Ground state of 24 particles with the Yukawa repulsion exp(−2r)/r on a ring torus

24 identical classical particles lie on the torus (ρ − 1.5)² + z² = 1 (ρ is the distance from the z axis). Each of the 276 pairs adds v = exp(−2r)/r, with r the straight-line distance. Enclose the lowest energy E₀ over all configurations.

Bounds are rounded outwards (lower ones down, upper ones up). Gaps come from the printed bounds.

The tangent in r² at r = 3.61 gives v ≥ 0.0010358 − 6.3932×10⁻⁵r² (rounded outwards). All points lie in a ball of squared radius 6.25, so Σ_pairs r² ≤ 3600, and E₀ ≥ 0.05. A regular 24-gon at ρ = 2.5 has the distances 0.653, 1.294, 1.913, 2.5, 3.044, 3.536, 3.967, 4.33, 4.619, 4.83, 4.957, 5. Unrounded, they give v = 0.415, 0.0581, 0.0114, 0.00270, 0.000746, 0.000240, 9.04×10⁻⁵, 4.00×10⁻⁵, 2.10×10⁻⁵, 1.32×10⁻⁵, 9.98×10⁻⁶, 9.08×10⁻⁶, so E₀ ≤ 11.73.

The best of 600 numerical descents (point group Cs), with its particles grouped by place on the meridian, and with distances and energies from the unrounded positions:
particles | ρ | z | azimuths φ (°) | nearest r | Σv within
1 | 0.5 | 0 | 116 | 1.55 | 0
4 | 1.13 to 1.53 | 0.93 to 1 | 77 177 259 343 | 1.43 to 1.56 | 0.0483
4 | 2.09 to 2.2 | 0.71 to 0.81 | 30 127 225 294 | 1.42 to 1.49 | 0.0044
7 | 2.5 | 0 | 0 61 97 157 193 260 326 | 1.45 to 1.59 | 0.1075
4 | 2.09 to 2.2 | −0.81 to −0.71 | 30 127 225 294 | 1.42 to 1.49 | 0.0044
4 | 1.13 to 1.53 | −1 to −0.93 | 77 177 259 343 | 1.43 to 1.56 | 0.0483
Pairs between rows add 1.8955. The total, verified and rounded up, gives E₀ ≤ 2.109.

Let K(x, x′) = Σ_m K_m(s, s′) cos m(φ − φ′), s being the place on the meridian. If each K_m is a positive semidefinite form in a few functions of s, then Σ_ij K, with i = j included, is a sum of squares. Subtracting it and sharing the one-body terms among the pairs gives E₀ ≥ 276 min [v − 2K(x, x′) + W(x) + W(x′)] with W = −K(x, x)/23. With functions adapted to the trial configuration above, a semidefinite program picks K at sampled positions, and the minimum is then bounded rigorously on small cells that cover all positions. Its dual, the relaxed optimum, is a pair distribution that no configuration need have. The table gives its (uncertified) particle count and mean z in zones cut midway between the rows above. Gaps are relative to 24a|v′(a)| = 3.26, with a = 1.49 the median nearest distance.
functions for m = 0, 1, … | relaxed optimum | lower bound | gap | seconds
4 3 1 1 | 0.02 at −0.01, 2.29 at 0.99, 9.48 at 0.83, 0.11 at ≈0, 9.55 at −0.81, 2.55 at −0.99 | 0.77 | 41% | 6.6
6 4 3 2 1 1 | 0.19 at −0.38, 2.43 at 0.89, 8.22 at 0.78, 2.08 at 0.07, 8.63 at −0.77, 2.45 at −0.85 | 1.516 | 18% | 7.1
8 7 5 4 3 2 2 1 | 0.46 at 0.2, 4.61 at 0.93, 4.45 at 0.67, 5.48 at −0.01, 4.02 at −0.68, 4.98 at −0.92 | 1.989 | 3.7% | 7.3
12 9 9 7 6 5 4 3 2 2 1 1 | 0.67 at 0.02, 3.75 at 0.94, 5.04 at 0.71, 5.79 at ≈0, 5 at −0.71, 3.75 at −0.93 | 2.064 | 1.4% | 13
13 12 11 11 9 7 6 6 5 4 3 2 2 1 | 0.57 at −0.01, 3.89 at 0.93, 4.78 at 0.71, 5.95 at 0.01, 5.06 at −0.71, 3.75 at −0.93 | 2.073 | 1.1% | 22

A harmonic costs nothing on a thin ring where its own sum vanishes. On the trial's largest row, the unrounded angles give Σ_ij cos m(φ − φ′) = 0.26, 0.37, 0.85, 8.51, 1.29, 1.39, 12.44, 7.08, 0.005, 1.21, 41.29, 3.49, 0.34 for m = 1 to 13. Of the best kernel's gap of 0.036 (with shares from unrounded values), 27% is the trial's Σ_ij K, led by m = 1 (9%), m = 2 (5%) and m = 3 (5%). Passing from sampled positions to whole cells loses 16%, and the rest is pairs above the minimum.

In all, 2.073 ≤ E₀ ≤ 2.109, a gap of 1.1% against the tangent's 63%.